Heat-bath dynamics of a solid-on-solid interface between two walls

Each site of an infinite chain has a height from 0 to 3. A configuration's weight has a factor 1/2 for each step of size 1, 1/4 for each step of size 2 and 1/8 for each step of size 3. At rate 1 each site is redrawn given all the others. Bound the generator's gap Δ in equilibrium.

All bounds are rounded outwards (lower ones down, upper ones up). The percentage width comes from the printed bounds, as does the percentage after “at least”, which is rounded down.

Minus the generator is H = Σhᵢ, with projectors hᵢ = 1 − (conditional average over site i). In each context, with a dot for that site, the odds of 0:1:2:3 are
64:16:4:1 in 0·0
16:16:4:1 in 0·1 1·0
4:4:4:1 in 0·2 2·0
1:1:1:1 in 0·3 3·0
4:16:4:1 in 1·1
1:4:4:1 in 1·2 2·1
1:4:4:4 in 1·3 3·1
1:4:16:4 in 2·2
1:4:16:16 in 2·3 3·2
1:4:16:64 in 3·3

Path coupling gives Δ ≥ κ if a one-site difference between two copies always heals faster, by κ, than it spreads. The difference heals at rate 1, and spreads at the total variation by which it shifts a neighbour's law. When the site beyond is 0, 1, 2, 3, that is:
difference | either side | worst total
0/1 | 1008/3145, 252/925, 27/130, 9/52 | 2016/3145
0/2 | 492/1105, 27/74, 27/65, 27/74 | 984/1105
0/3 | 171/340, 231/481, 231/481, 171/340 | 171/170
1/2 | 120/481, 3/10, 3/10, 120/481 | 3/5
1/3 | 27/74, 27/65, 27/74, 492/1105 | 984/1105
2/3 | 9/52, 27/130, 252/925, 1008/3145 | 2016/3145
So κ = 1 − 171/170 = −1/170, which fails.

H² is H plus anticommutators, and only nearby ones can be negative. They obey {hᵢ,hⱼ} ≥ −c(hᵢ + hⱼ), with c the largest canonical correlation below 1 between the two sites, given the rest. The leading cases, one for each nonzero value:
context | joint weights | c²
0··0 | [[64,16,4,1], [16,16,4,1], [4,4,4,1], [1,1,1,1]] | 0.1673
0··1 | [[64,64,16,4], [16,64,16,4], [4,16,16,4], [1,4,4,4]] | 0.1534
0··2 | [[64,64,64,16], [16,64,64,16], [4,16,64,16], [1,4,16,16]] | 0.1527
0··3 | [[64,64,64,64], [16,64,64,64], [4,16,64,64], [1,4,16,64]] | 0.1544
1··1 | [[16,16,4,1], [16,64,16,4], [4,16,16,4], [1,4,4,4]] | 0.1477
1··2 | [[16,16,16,4], [16,64,64,16], [4,16,64,16], [1,4,16,16]] | 0.1485
So c ≤ 0.41: H² ≥ (1 − 2c)H gives Δ ≥ 0.18.

The transfer matrix on 0, 1, 2, 3 is [[8,4,2,1], [4,8,4,2], [2,4,8,4], [1,2,4,8]]/8. From (8x − 3)(x − 1)(8x² − 21x + 9) = 0 its top eigenvalue is (21 + 3√17)/16, with eigenvector (1, 1.281, 1.281, 1). Unrounded, these give P(00) = 0.0908, P(01) = 0.0581, P(02) = 0.0291, P(03) = 0.0113, P(10) = 0.0581, P(11) = 0.149, P(12) = 0.0745, P(13) = 0.0291, P(20) = 0.0291, P(21) = 0.0745, P(22) = 0.149, P(23) = 0.0581, P(30) = 0.0113, P(31) = 0.0291, P(32) = 0.0581, P(33) = 0.0908.

Upper bounds. A test function Σₓe^(ikx)uₓ gives Δ ≤ f/S, its Dirichlet form over its variance, per site. Below, [w] is 1 where the string w occurs and 0 elsewhere. For u = [00] at k = 0, f sums probability × rate × |change|² over one direction of each move that contributes: 0(1→0)0 0.0109 × 64/85 × 4; 0(1→0)1 0.0279 × 16/37 × 1; 0(1→0)2 0.0139 × 4/13 × 1; 0(1→0)3 0.00544 × 1/4 × 1; 0(2→0)0 0.00272 × 64/85 × 4; 0(2→0)1 0.00697 × 16/37 × 1; 0(2→0)2 0.0139 × 4/13 × 1; 0(2→0)3 0.00544 × 1/4 × 1; 0(3→0)0 0.000680 × 64/85 × 4; 0(3→0)1 0.00174 × 16/37 × 1; 0(3→0)2 0.00348 × 4/13 × 1; 0(3→0)3 0.00544 × 1/4 × 1; 1(1→0)0 0.0279 × 16/37 × 1; 1(2→0)0 0.00697 × 16/37 × 1; 1(3→0)0 0.00174 × 16/37 × 1; 2(1→0)0 0.0139 × 4/13 × 1; 2(2→0)0 0.0139 × 4/13 × 1; 2(3→0)0 0.00348 × 4/13 × 1; 3(1→0)0 0.00544 × 1/4 × 1; 3(2→0)0 0.00544 × 1/4 × 1; 3(3→0)0 0.00544 × 1/4 × 1. S is the Fourier sum of the covariances at all distances, and both come from unrounded values. The best few distinct bounds from each length of string, with k the best multiple of π/2 or π/3 for each u:
u | mean | covariance at distance 0, 1, … | k | S | f | Δ ≤
height | 1.50 | 1.01, 0.482, 0.231 | 0 | 2.86 | 0.632 | 0.221
[0] | 0.189 | 0.154, 0.0549, 0.0220 | 0 | 0.3424 | 0.1157 | 0.338
[0] − [2] | −0.121 | 0.485, 0.167, 0.0641 | 0 | 1.045 | 0.3736 | 0.358
[0] − [3] | 0 | 0.379, 0.159, 0.0721 | 0 | 0.97014 | 0.25996 | 0.268
[00] | 0.0908 | 0.0826, 0.0353, 0.0126 | 0 | 0.1966 | 0.1021 | 0.520
[11] | 0.149 | 0.127, 0.0492, 0.0121 | 0 | 0.2603 | 0.1966 | 0.756
Optimizing u on 2, 3, 4 sites (12, 48, 192 parameters, 0.1 s) gives Δ ≤ 0.2203, 0.2202, 0.2202 at k = 0.

Lower bounds. Let εₘ be the least nonzero level of m consecutive terms with the worst fixed boundary. Terms more than 1 apart commute, so their products are ≥ 0, and ‖h‖ ≤ 1. Squaring the block and adding its translates, as Knabe did, then gives Δ ≥ (mεₘ − 1)/(m − 1). Gosset and Mozgunov's weights j(m + 1 − j) on the terms give (25/21)(ε₄ − 1/5) at m = 4. A semidefinite program also finds a γ for which H² − γH splits into positive m-term pieces and positive distant products, so Δ ≥ γ.
m | largest matrix | εₘ ≥ | that boundary | Knabe | Gosset–Mozgunov | unknowns in the program | γ | seconds
2 | 16 | 0.5909 | 0…0 | 0.1818 | 0.1818 | 96 | 0.2131 | 0.08
3 | 64 | 0.4344 | 0…0 | 0.1516 | 14/75 | 1920 | 0.2172 | 2
4 | 256 | 0.3599 | 0…0 | 0.146 | 0.190 | – | not run | 0.4

So 0.2172 ≤ Δ ≤ 0.2202, a width of 1.4% of the upper bound. The level ε₄ exceeds Δ by at least 63%.